The quantum defect of the 1s ns series around a charge 8 with an inner muon

In atomic units and in the continuum, with a fixed centre, H = p₁²/414 + p₂²/2 − 8/r₁ − 8/r₂ + 1/r₁₂. Write its levels with L = 0 and even parity as −6624 + εₙ, for n = 1, 2, …, and bound εₙ.

Final and intermediate bounds are rounded outwards (lower ones down, upper ones up), with their coefficients rounded in the safe direction. Gaps come from the printed bounds.

1. Projection. Let P put particle 1 in e^(−1656r), at −6624. States orthogonal to P lie above −1656 − 32 = −1688 even without repulsion. As ⟨r₁²⟩ = 1/914112 ≤ 0.00105², Pr₁₂P ≤ √(r² + 0.00105²)P, with r = r₂. By Cauchy–Schwarz 1/r₁₂ ≥ P(Pr₁₂P)⁻¹P, so the εₙ lie above the s levels of V = −8/r + 1/√(r² + 0.00105²).

2. Tangents. With y = r/0.00105, the repulsion is 0.00105f(y)/r², where f = y²/√(1 + y²). Its slope y(y² + 2)/(1 + y²)^(3/2) rises until y = √2 and then stays above 1, so f lies above its tangents of slope at most 1, whose coefficients are rounded down here. Each gives a Coulomb potential with a 1/r² term, which is solved by lowering ℓ and n by some δ. The rows include the best of six tangents tried.
At y = 8/15, the line 0.836y − 0.196 gives V ≥ −7.164/r − 0.000206/r², δ = 0.5 − √(0.5² − 0.000412) ≤ 0.000413 and ε₁ ≥ −7.164²/(2·0.999587²) ≥ −25.6827.
At y = 3/4, the line 0.984y − 0.288 gives V ≥ −7.016/r − 0.000303/r², δ = 0.5 − √(0.5² − 0.000606) ≤ 0.000607 and ε₁ ≥ −7.016²/(2·0.999393²) ≥ −24.6421.
At y² = (√5 − 1)/2, the line y − 0.301 gives V ≥ −7/r − 0.000317/r², δ = 0.5 − √(0.5² − 0.000634) ≤ 0.000635 and ε₁ ≥ −7²/(2·0.999365²) ≥ −24.5312.

3. Trial states. The cloud of e^(−1656r) has the potential 1/r − (1656 + 1/r)e^(−3312r) < 1/r. So outer orbitals of charge 7 give εₙ ≤ −49/(2n²), by min–max. For e^(−7r) the exponential term takes off a further (7/1663)³·(1656 + 1663) ≥ 0.00024, so ε₁ ≤ −49/2 − 0.00024 ≤ −24.5002.

Result: −24.5312 ≤ ε₁ ≤ −24.5002. Relative to the fully screened binding energy, 49/2, the gaps are 4.8% (slope 0.836), 0.58% (slope 0.984) and 0.13% (slope 1). Higher up, with the best of these lines each time:
−6.1289 ≤ −7²/(2·1.999365²) ≤ ε₂ ≤ −49/8 = −6.125
−2.7234 ≤ −7²/(2·2.999365²) ≤ ε₃ ≤ −49/18 ≤ −2.7222
−0.98025 ≤ −7²/(2·4.999365²) ≤ ε₅ ≤ −49/50 = −0.98
−0.0612539 ≤ −7²/(2·19.999365²) ≤ ε₂₀ ≤ −49/800 = −0.06125
Every member's quantum defect lies between 0 and 0.000635.